A strict-correlation bound on the ground state of three electrons hopping on 11 sites of a square lattice

A finite lattice model has three spin-polarized electrons, at most one per site. The sites are A (2,0), B (0,1), C (1,1), D (2,1), E (0,2), F (1,2), G (2,2), H (3,2), J (0,3), K (1,3), L (2,3):

      A
  B C D
  E F G H
  J K L

The softened Coulomb pair energy 500/√(r² + 9) is rounded to w = 158, 151, 139, 134, 121, 118, 115, 107 at squared distances r² = 1, 2, 4, 5, 8, 9, 10, 13. A neutralizing background, −(3/11)Σ_j w_ij, gives the rounded site energies v = A −358, B −377, C −400, D −394, E −388, F −412, G −404, H −368, J −370, K −391, L −383. With n_i counting the particles on site i, the Hamiltonian is Ĥ = T + Σ v_i n_i + W, where W is the total repulsion and T hops with amplitude −t = −15 along the bonds AD, BC, BE, CD, CF, DG, EF, EJ, FG, FK, GH, GL, JK, KL. E₀ is its lowest eigenvalue.

Bounds are rounded outwards (lower ones down, upper ones up). Gaps come from the printed numbers.

The pair energies are
    B   C   D   E   F   G   H   J   K   L
A 134 151 158 121 134 139 134 107 115 118
B     158 139 158 151 134 115 139 134 121
C         158 151 158 151 134 134 139 134
D             134 151 158 151 121 134 139
E                 158 139 118 158 151 134
F                     158 139 151 158 151
G                         158 134 151 158
H                             115 134 151
J                                 158 139
K                                     158

Upper bounds. Without hopping, the best configuration (list of occupied sites) is DEL, with repulsion 134 + 139 + 134 = 407 and site energy −1165, so E₀ ≤ −758. A trial vector from diagonalizing 165 states gives E₀ ≤ −837.31, with ⟨n⟩ = A 0.11, B 0.25, C 0.34, D 0.43, E 0.34, F 0.20, G 0.41, H 0.10, J 0.20, K 0.33, L 0.29. Gaps are relative to the 79.31 that hopping gains.

Lower bounds. For any potential u, Ĥ = (T + Σ (v_i + u_i) n_i) + (W − Σ u_i n_i). The first part describes free fermions, and is at least the sum of its lowest filled levels, which are rounded down here. The second is classical, and is at least its minimum over the 165 configurations.
1. Take u = 0. The filled levels sum to −442.99 − 415.70 − 412.79 = −1271.48. The classical minimum is 356, at AHJ. So E₀ ≥ −915.48 (gap 98.6%).
2. Take u = −v, which leaves bare hopping. The filled levels sum to −43.56 − 25.17 − 22.23 = −90.96. The classical minimum is 407 − 1165 = −758, at DEL. So E₀ ≥ −848.96 (gap 15%).
3. Take the mean field of the trial occupations, Σ_{j≠i} w_ij ⟨n_j⟩, rounded and shifted: u = (15, 16, 24, 0, 12, 60, 15, 28, 17, 17, 14). The filled levels sum to −420.21 − 399.69 − 396.01 = −1215.91. The classical minimum is 356 − 60 = 296, at AHJ. So E₀ ≥ −919.91 (gap 104%).
4. Maximize over u, which is Kohn–Sham theory with the strictly correlated functional, and round: u = (0, 22, 44, 34, 32, 56, 46, 9, 11, 33, 23). The filled levels sum to −400.95 − 383.39 − 379.75 = −1164.09. The classical minimum is 373 − 55 = 318, at AEL (tied with 9 others). So E₀ ≥ −846.09 (gap 11%).

Before u is rounded, mixtures of the free ground states and of the classical minima share one density, A 0.12, B 0.25, C 0.32, D 0.38, E 0.32, F 0.23, G 0.39, H 0.11, J 0.25, K 0.33, L 0.31 (uncertified; rounding makes them total 3.01). The determinant of the filled levels is itself a trial state, with energy at most −834.7. The gap of 8.78 has two sources: the trial vector lies 1.78 above step 4's sum of levels and 7.00 above its classical minimum. Eight of the vector's likeliest configurations are
configuration | repulsion W | Σu | W − Σu above its minimum | probability
DEL | 134 + 139 + 134 = 407 | 89 | 0 | 0.053
CGK | 151 + 139 + 151 = 441 | 123 | 0 | 0.044
DEG | 134 + 158 + 139 = 431 | 112 | 1 | 0.040
CGJ | 151 + 134 + 134 = 419 | 101 | 0 | 0.040
DEK | 134 + 134 + 151 = 419 | 99 | 2 | 0.037
BDK | 139 + 134 + 134 = 407 | 89 | 0 | 0.037
BGK | 134 + 134 + 151 = 419 | 101 | 0 | 0.035
CEG | 151 + 151 + 139 = 441 | 122 | 1 | 0.033

Changing the hopping, with u optimized anew and each gap relative to that hopping's gain:
t | E₀ ≥, with u = 0 | E₀ ≥, best u | E₀ ≤ | gap
3 | −863.9 | −773.61 | −768.40 | 50%
10 | −890.1 | −815.81 | −807.80 | 16%
15 | −915.5 | −846.09 | −837.31 | 11%
30 | −1001.0 | −936.90 | −927.17 | 5.8%
100 | −1421.2 | −1361.15 | −1350.52 | 1.8%
300 | −2632.4 | −2573.62 | −2562.67 | 0.61%